Bounds on BH₃⁶⁺ (line with spacings R, 3R/2 and R, R = 1.25 bohr) carried over from other molecules

Two electrons move in the continuum around fixed nuclei: B, H(1), H(2) and H(3) lie on a line in that order, with spacings R, 3R/2 and R, where R = 1.25. In atomic units Ĥ = h₁ + h₂ + 1/r₁₂, with h = −∇²/2 − 5/r_B − 1/r_H(1) − 1/r_H(2) − 1/r_H(3). Energies omit the nuclear repulsion, 1/1.25 + 5/1.25 + 1/1.875 + 1/3.125 + 5/3.125 + 5/4.375 ≈ 8.396. The point group is C∞v, of whose rotations about the z axis only multiples of 45° are used to sort the states. How well do certified results for other charges and sizes bound the energy E of its lowest singlet and triplet, with no new integral?

Bounds are rounded outwards (lower ones down, upper ones up), with L/κ and its weighted sum rounded down and the cost of missing charge up. Percentages come from the printed numbers.

Let another molecule have the certified lower bound L, and fit on some of these centres when enlarged κ times. Scaling gives κT − ΣZ/r + 1/r₁₂ ≥ L/κ with its charges Z, where T is the kinetic energy. From a library of solved molecules of comparable charge and size, a linear program picks some, with weights w that use no more repulsion than Ĥ has (Σw ≤ 1), and leave a share t = 1 − Σwκ ≥ 0 of T. If charges totalling z are missing once w is rounded down, they and tT are bounded like a hydrogenic atom, which costs z²/t for singlets and 5z²/(8t) for triplets. Then E is at least Σ wL/κ less that cost. Each row names a molecule, its charges and the centres that it is put on, and κ is the first two centres' distance here over that in the molecule (rounded up if irrational). The linear program is run with molecules of up to two, three and then four centres, and a run is left out if it closes under a tenth of the remaining gap to the direct upper bound below.

singlets of diatomics | L | κ | Z at B | Z at H(1) | Z at H(2) | Z at H(3) | L/κ | w
LiHe³⁺ (3, 2) on B, H(1) | −8.620 | 1.25/3 = 5/12 | 3 | 2 | 0 | 0 | −20.688 | 0.047
BeLi⁵⁺ (4, 3) on B, H(1) | −16.063 | 1.25/2.5 = 0.5 | 4 | 3 | 0 | 0 | −32.126 | 0.279
BH⁴⁺ (5, 1) on B, H(1) | −23.032 | 1.25/2 = 0.625 | 5 | 1 | 0 | 0 | −36.852 | 0.064
B₂⁸⁺ (5, 5) on B, H(3) | −29.508 | 4.375/2 = 2.1875 | 5 | 0 | 0 | 5 | −13.490 | 0.085
C₂¹⁰⁺ (6, 6) on H(2), H(3) | −43.354 | 1.25/1.5 = 5/6 | 0 | 0 | 6 | 6 | −52.025 | 0.095
NH⁶⁺ (7, 1) on B, H(2) | −45.582 | 3.125/2.5 = 1.25 | 7 | 0 | 1 | 0 | −36.466 | 0.426
weighted sum |  | 0.9966875 | 4.984 | 0.995 | 0.996 | 0.995 | −33.9176 | 0.996

With z = 0.016 + 0.005 + 0.004 + 0.005 and t = 0.0033125, E ≥ −33.9176 − 0.2717 = −34.1893.

singlets of up to four centres | L | κ | Z at B | Z at H(1) | Z at H(2) | Z at H(3) | L/κ | w
LiHe₂H⁶⁺ (3, 1, 2, 2) on B, H(1), H(2), H(3) | −11.395 | 1.25/1.25 = 1 | 3 | 1 | 2 | 2 | −11.395 | 7/22
CH₃⁷⁺ (6, 1, 1, 1) on B, H(1), H(2), H(3) | −35.786 | 1.25/1 = 1.25 | 6 | 1 | 1 | 1 | −28.629 | 4/11
BH⁴⁺ (5, 1) on B, H(1) | −23.032 | 1.25/2 = 0.625 | 5 | 1 | 0 | 0 | −36.852 | 2/11
NH⁶⁺ (7, 1) on B, H(1) | −46.116 | 1.25/1.5 = 5/6 | 7 | 1 | 0 | 0 | −55.340 | 3/22
weighted sum |  | 1 | 5 | 1 | 1 | 1 | −28.2830 | 1

No charge is missing, so E ≥ −28.2830. From above, the library's best singlet trial function for this shape, that of CH₃⁷⁺ (6, 1, 1, 1) on B, H(1), H(2), H(3), with κ = 1.25, has T ≤ 32.383, 1/r₁₂ ≤ 3.437 and Σ1/r ≥ 11.369 at B, 2.013 at H(1), 0.801 at H(2) and 0.572 at H(3), so E ≤ 32.383/1.25² + (3.437 − 5·11.369 − 2.013 − 0.801 − 0.572)/1.25 ≤ −24.710.

triplets of diatomics | L | κ | Z at B | Z at H(1) | Z at H(2) | Z at H(3) | L/κ | w
BHe⁵⁺ (5, 2) on B, H(1) | −17.661 | 1.25/2 = 0.625 | 5 | 2 | 0 | 0 | −28.258 | 0.388
BLi⁶⁺ (5, 3) on B, H(2) | −19.815 | 3.125/2.5 = 1.25 | 5 | 0 | 3 | 0 | −15.852 | 0.148
B₂⁸⁺ (5, 5) on B, H(3) | −29.508 | 4.375/2 = 2.1875 | 5 | 0 | 0 | 5 | −13.490 | 0.062
CLi⁷⁺ (6, 3) on H(3), H(2) | −27.979 | 1.25/1.5 = 5/6 | 0 | 0 | 3 | 6 | −33.575 | 0.114
NH⁶⁺ (7, 1) on B, H(2) | −30.191 | 3.125/2.5 = 1.25 | 7 | 0 | 1 | 0 | −24.153 | 0.211
NLi⁸⁺ (7, 3) on B, H(1) | −36.547 | 1.25/1.25 = 1 | 7 | 3 | 0 | 0 | −36.547 | 0.074
weighted sum |  | 0.995875 | 4.985 | 0.998 | 0.997 | 0.994 | −25.7749 | 0.997

With z = 0.015 + 0.002 + 0.003 + 0.006 and t = 0.004125, E ≥ −25.7749 − 0.1025 = −25.8774.

triplets of up to four centres | L | κ | Z at B | Z at H(1) | Z at H(2) | Z at H(3) | L/κ | w
LiHe₂H⁶⁺ (3, 1, 2, 2) on B, H(1), H(2), H(3) | −11.389 | 1.25/1.25 = 1 | 3 | 1 | 2 | 2 | −11.389 | 7/22
CH₃⁷⁺ (6, 1, 1, 1) on B, H(1), H(2), H(3) | −25.434 | 1.25/1 = 1.25 | 6 | 1 | 1 | 1 | −20.348 | 4/11
BH⁴⁺ (5, 1) on B, H(1) | −15.928 | 1.25/2 = 0.625 | 5 | 1 | 0 | 0 | −25.485 | 2/11
NH⁶⁺ (7, 1) on B, H(1) | −30.875 | 1.25/1.5 = 5/6 | 7 | 1 | 0 | 0 | −37.050 | 3/22
weighted sum |  | 1 | 5 | 1 | 1 | 1 | −20.7090 | 1

No charge is missing, so E ≥ −20.7090. From above, the library's best triplet trial function for this shape, that of CH₃⁷⁺ (6, 1, 1, 1) on B, H(1), H(2), H(3), with κ = 1.25, has T ≤ 21.529, 1/r₁₂ ≤ 1.119 and Σ1/r ≥ 7.279 at B, 2.775 at H(1), 0.974 at H(2) and 0.650 at H(3), so E ≤ 21.529/1.25² + (1.119 − 5·7.279 − 2.775 − 0.974 − 0.650)/1.25 ≤ −17.961.

Solving this system directly shows the losses. In brackets is each bound's distance from the direct upper bound, relative to the ionization energy (the ion's ground energy, from a separate trial function, less this level's upper bound: −13.851 + 24.735 = 10.884 for ¹Σ⁺, −13.851 + 17.997 = 4.146 for ³Σ⁺):

spin | direct enclosure | direct, without electron repulsion | carried lower bounds | carried upper bound
singlet | [−24.7351437, −24.7351329] | −27.844 (29%) | −34.1893 (87%), −28.2830 (33%) | −24.710 (0.23%)
triplet | [−17.997996, −17.997548] | −19.038 (25%) | −25.8774 (190%), −20.7090 (65%) | −17.961 (0.88%)

The carried bounds alone put the triplet at least 4.0010 above the singlet.